A one-dimensional cluster ABC with contact forces

The real line holds one particle A of mass 1, one particle B of mass 1 and one particle C of mass 1. H = Σpᵢ²/2mᵢ + Σgᵢⱼδ(xᵢ − xⱼ) over three pairs (ħ = 1), where g(AB) = 2, g(AC) = −4 and g(BC) = −3. Is ABC stable, and where is the bottom E of its spectrum?

Decimal bounds, including those on the margin of stability, are rounded outwards (lower ones down, upper ones up). Percentages come from the printed bounds.

A pair of reduced mass μ has the cusp exp(−κ|x|), with κ = −μg: κ(AB) = −2 × 1/2 = −1, κ(AC) = 4 × 1/2 = 2 and κ(BC) = 3 × 1/2 = 3/2. So AC is bound at −½ × 2 × 4 = −4 and BC is bound at −½ × 3/2 × 3 = −9/4.

Hall–Post: the internal kinetic energy is the sum of the pairs' relative ones with weights (mᵢ + mⱼ)/3, and each weight divides that pair's energy. Dropping the AB repulsion leaves E ≥ −4/(2/3) − (9/4)/(2/3) = −75/8 = −9.3750.

Barta: E is at least the least Hψ/ψ of any positive ψ. The product ψ of the three cusps cancels every δ, and decays in each gap at the rate a = Σκ of the pairs spanning it. With vᵢ = −∂ᵢ ln ψ/mᵢ, the three orderings up to reflection have
ordering | a | v | Hψ/ψ = −Σ½mv² | probability
ABC | 1, 7/2 | −1, −5/2, 7/2 | −1/2 − 25/8 − 49/8 = −39/4 | 1/10
ACB | 1, 1/2 | −1, 1/2, 1/2 | −1/2 − 1/8 − 1/8 = −3/4 | 7/10
BAC | 1/2, 7/2 | −1/2, −3, 7/2 | −1/8 − 9/2 − 49/8 = −43/4 | 1/5
The least value, in BAC, proves E ≥ −43/4 = −10.7500. The probabilities go as 1/Πa, and averaging gives E ≤ −73/20 = −3.6500.

The v need not be a gradient. Squaring ∂ᵢ + mᵢvᵢ proves E ≥ −max Σ½mv² whenever the separation speeds of two neighbours, before and after their exchange, add up to at least −2g: −4 for AB, 8 for AC and 6 for BC. The optimum rounds to this, with v reversed and negated in mirror images.
ordering | v | Σ½mv²
ABC | −0.27, −2.21, 2.49 | 5.57855
ACB | −2.63, 0.66, 1.96 | 5.59705
BAC | −0.2, −2.26, 2.45 | 5.57505
In BAC, for instance, BA has −2.06 − 1.94 = −4 with ABC and AC has 4.71 + 3.29 = 8 with BCA. Hence E ≥ −5.59705.

For an upper bound, let the rate in a gap depend freely on the two groups that it separates: a = 1.8 for A–BC, 1.1 for B–AC and 3 for C–AB.
ordering | probability | v | Σ½mv² | contacts Σga
ABC | 0.1864 | −1.8, −1.2, 3 | 6.840 | 3.6 − 9 = −5.4
ACB | 0.5085 | −1.8, 0.7, 1.1 | 2.470 | −7.2 − 3.3 = −10.5
BAC | 0.3051 | −1.1, −1.9, 3 | 6.910 | 2.2 − 12 = −9.8
The unrounded entries give E ≤ −4.6962, and sums of 3, 8 and 24 such functions give −4.8189, −4.9153 and −4.9346 (0.71 s).

Against E ≤ −4.9346, relative gaps are 90% for Hall–Post, 118% for Barta and 13% for the unrounded v, whose bound is −5.5837 (9 ms). Dropping the AB repulsion lowers that to −6.668. Uncertified, the optimum's multipliers (and the trial state) give probability 0.350 (0.468) to ACB, 0.374 (0.331) to BAC and 0.276 (0.201) to ABC, while ⟨δ⟩ is 0.15 (0.54) for AB, 1.84 (1.86) for AC and 1.37 (1.17) for BC.

Thresholds are −4 for B + AC, −9/4 for A + BC and 0 for C + AB. So ABC is stable, by at least 0.9346 and at most 1.5837, against B + AC.